The spin of five strongly repelling electrons on a seven-site cluster with 18 bonds

The seven sites have one orbital each, and the 18 bonds are 1–2–…–7, 1–3, 1–4, 1–5, 1–6, 1–7, 2–4, 2–5, 2–6, 2–7, 3–5, 3–6 and 4–6. The Hamiltonian is H = −t Σ hᵢⱼ + U Σ nᵢ↑nᵢ↓, where hᵢⱼ = Σσ (c†ᵢσ cⱼσ + h.c.) hops along a bond. Here t = −1, so energies are in units of |t|.

This finite Hubbard model holds five electrons, and E(S) is its lowest energy with total spin S. Which spin does the ground state have at large U, and from which U on can that be proved?

Each U that suffices for the proof is rounded up, and any U up to which a trial state wins is rounded down. Ratios come from the printed numbers.

The one-electron levels are −1.8945, −1 (four times), 0.5980 and 5.2965. The fully polarized state fills the lowest five, for an energy of −5.8945 at any U. Let T be the hopping, P project on states with no doubly occupied site, and Q = 1 − P. At U = ∞ only PTP is left.

S | multiplets in P | in Q | lowest of T | lowest of PTP
1/2 | 105 | 385 | −6.7890 | −5.1894
3/2 | 84 | 140 | −6.7890 | −5.4393
5/2 | 21 | 0 | −5.8945 | −5.8945

The sextet wins at U = ∞, and since that state feels no repulsion, its energy E* ≈ −5.8945 is an upper bound at every U. For another spin, let γ be the height of PTP above E*, and κ the depth of T below E*, so that Q(H − E*)Q ≥ U − κ. With B = QTP, the Schur complement shows that this spin lies above E* once U > κ + ‖B(PTP − E*)⁻¹B†‖, and more crudely once U > κ + ‖B‖²/γ. For S = 3/2 the crude value is about 0.8945 + 24.00/0.4552. Keeping all of QHQ gives the exact U at which the spin passes E*. Each value is rounded up and verified (0.1 s in all), and covers every larger U.

S | κ | γ | ‖B‖² | U that suffices: crude | with the resolvent | with all of QHQ
1/2 | 0.8945 | 0.7051 | 28.40 | 41.2 | 7.68 | 3.38
3/2 | 0.8945 | 0.4552 | 24.00 | 53.7 | 8.81 | 4.53

So the ground state is a sextet for every U ≥ 4.53. The crude test asks for 12 times that, and the resolvent for 1.94 times. A trial state with S = 3/2 beats E* at U = 4.52 and below. Uncertified values of E(S) − E*, for the spins that depend on U, are:

U | S = 1/2 | S = 3/2
0.5 | −0.672 | −0.673
1 | −0.491 | −0.501
2 | −0.228 | −0.271
5 | 0.162 | 0.029
10 | 0.390 | 0.199

Other electron numbers N < 7 go the same way.

N | E* | other S | κ | γ | ‖B‖² | U with the resolvent | with all of QHQ
2 | −3.2015 (S = 0) | 1 | −0.3070 | 0.3070 | 0.00 | 0 | 0
3 | −4.1056 (S = 1/2) | 3/2 | −0.2111 | 0.2111 | 0.00 | 0 | 0
4 | −5.0028 (S = 1) | 0 | 0.7862 | 0.0919 | 28.15 | 16 | 12.2
4 | the same | 2 | −0.1083 | 0.1083 | 0.00 | 0 | 0
6 | −5.2965 (S = 3) | 0 | 2.4925 | 1.7824 | 30.22 | 12.2 | 6.94
6 | the same | 1 | 2.4925 | 1.0822 | 28.00 | 13.6 | 8.46
6 | the same | 2 | 2.4925 | 0.2152 | 20.00 | 28.3 | 24.1